Bose–Bose mixture on the square lattice at filling 1/2 + 1/2

Each site of the infinite square lattice holds any number of bosons a and b, with n = n_a + n_b. A site has 4 neighbours.
H = −Σ_⟨ij⟩ K_ij + Σ u_i, with K_ij = a_i†a_j + ¼b_i†b_j + h.c. and u = 4n_a(n_a − 1) + 4n_b(n_b − 1) + 4n_a n_b.
Bound e, the lowest energy per site at mean density ⟨n_a⟩ = 1/2 and ⟨n_b⟩ = 1/2.

Bounds and percentage ranges are rounded outwards (lower ends down, upper ends up). Gaps and other percentages come from the printed numbers.

Anderson's bound writes H as a sum of overlapping cluster Hamiltonians h, each at least its lowest level. A chemical potential handles the density: replacing u by v = u + n_a − n_b shifts e by 0. Each h conserves N = Σ n, so small N can be diagonalized (levels at or near the minimum are rounded down, to certified floors). For the tail of large N, h is bounded by a sum of one-site floors, since K_ij ≤ κ_i + κ_j with κ = n_a + ¼n_b, and minimizing over the composition gives u ≥ 3n² − 4n. Of the coefficients of n_a and n_b, the lower is used for n.
A bond has h = −K₁₂ + ¼(v₁ + v₂). On |a, b⟩, |ab, 0⟩ (symmetrized) it is [0, −5/4; −5/4, 1]. For N = 0…4 the lowest levels, with their (N_a, N_b), are 0, −0.75 (1, 0), −0.8463 (1, 1), −0.382 (1, 2), 0.633 (2, 2). For whole n the floor is 0.75n² − 1.75n ≥ 2n − 4.5 on each end, so h ≥ 2N − 9, which is at least 1 from N = 5 on. So e ≥ 2 × (−0.8463) ≥ −1.693.

For the star of bonds around a site, let h be 0.6u − 0.12n_a − 1.03n_b at the centre, plus the mean of 0.4u + 0.46n_a − 0.5n_b − 2K over its 4 neighbours. For N = 0…8 the lowest levels, with their (N_a, N_b), are 0, −1.094 (0, 1), −1.451 (1, 1), −1.69 (2, 1), −1.788 (3, 1), −1.7906 (3, 2), −1.695 (2, 4), −1.493 (3, 4), −1.132 (4, 4), and none is below −0.646 from there to N = 12. For whole n the floor is 1.8n² − 4.52n ≥ 0.7n − 3.42 on the centre and 0.3n² − 0.785n ≥ 0.7n − 1.77 on each of 4 tips, so h ≥ 0.7N − 10.5, which is at least −1.4 from N = 13 on. The stars add up to H with u replaced by u + 0.34n_a − 1.53n_b, so e ≥ 0.595 − 1.7906 ≥ −1.196.

Trial states bound e from above. The best Gutzwiller product of one-site states that was found has probabilities P(0), P(1), … ≈ 0.187, 0.635, 0.169, 0.009, <0.001, … with |⟨a⟩| = 0.64 and |⟨b⟩| = 0.53. From its unrounded amplitudes, on-site energy 0.979 and hopping −1.92 give e ≤ −0.941. Products of clusters of 2 sites, holding 1/4 of the bonds, give −0.957. Those of 3 sites, holding 1/3 of the bonds, give −0.963.

In the table, a cluster's bonds first have equal weights within a class, each with its share of its ends. Then each u, n_a, n_b and bond gets its own weight. The chemical potential is optimized for every entry. Sectors up to the listed N are certified one by one, on symmetric states, which hold the lowest level by Perron–Frobenius. Gaps from the reweighted bounds to −0.963 are relative to T = 1.92, the size of the hopping energy in the cluster product.
clusters | sites | N ≤ | states in the largest sector | e ≥ (equal) | e ≥ (reweighted) | gap | seconds
bonds | 2 | 18 | 50 | −1.693 | −1.693 | 38% | 0.5
pairs of adjacent bonds | 3 | 8 | 117 | −1.392 | −1.377 | 22% | 0.4
4-rings | 4 | 10 | 428 | −1.300 | −1.300 | 18% | 0.6
stars | 5 | 13 | 3836 | −1.203 | −1.196 | 12% | 5

Once averaged over the lattice's symmetries, a state has the same ⟨n⟩, ⟨u⟩ and ⟨K⟩ throughout each class, and reweighting exploits that. The optimum of the equally weighted stars has these uncertified averages:
part | averages | its best share of the class's u or K
α: 1 site of degree 4 | ⟨n⟩ = 1.00, ⟨u⟩ = 0.91 | 0.60
β: 4 sites of degree 1 | ⟨n⟩ = 1.00, ⟨u⟩ = 0.76 | 0.40
4 bonds α–β | ⟨K⟩ = 1.02 | 1.00
After reweighting, ⟨u⟩ = 0.85 on sites and ⟨K⟩ = 1.02 on bonds. Leaving the weights of n or of u unoptimized gives −1.198 or −1.203. With all weights free, also making equivalent sites agree on every P(n) up to n = 4 gives −1.195. At the reweighted optimum (−1.196) the 5-site cluster has N = 5, and P(n) ≈ 0.174, 0.658, 0.163, 0.005, <0.001, … on a site of degree 4, against 0.185, 0.639, 0.168, 0.008, <0.001, … in the cluster product. Thus −1.195 ≤ e ≤ −0.963, and the Gutzwiller bound is too high by 1.1% to 14% of T.

With the hopping scaled by s, using reweighted 4-rings:
s | e ≥ | Gutzwiller e ≤
1/4 | −0.092 | 0.000
1/2 | −0.373 | −0.120
3/4 | −0.799 | −0.486
5/4 | −1.838 | −1.438
3/2 | −2.397 | −1.961
2 | −3.551 | −3.056
As e is concave in s, the true hopping energy at s = 1 is at least (−3.551 + 0.963)/1 = −2.588 and at most (−0.963 + 0.373)/0.5 = −1.18.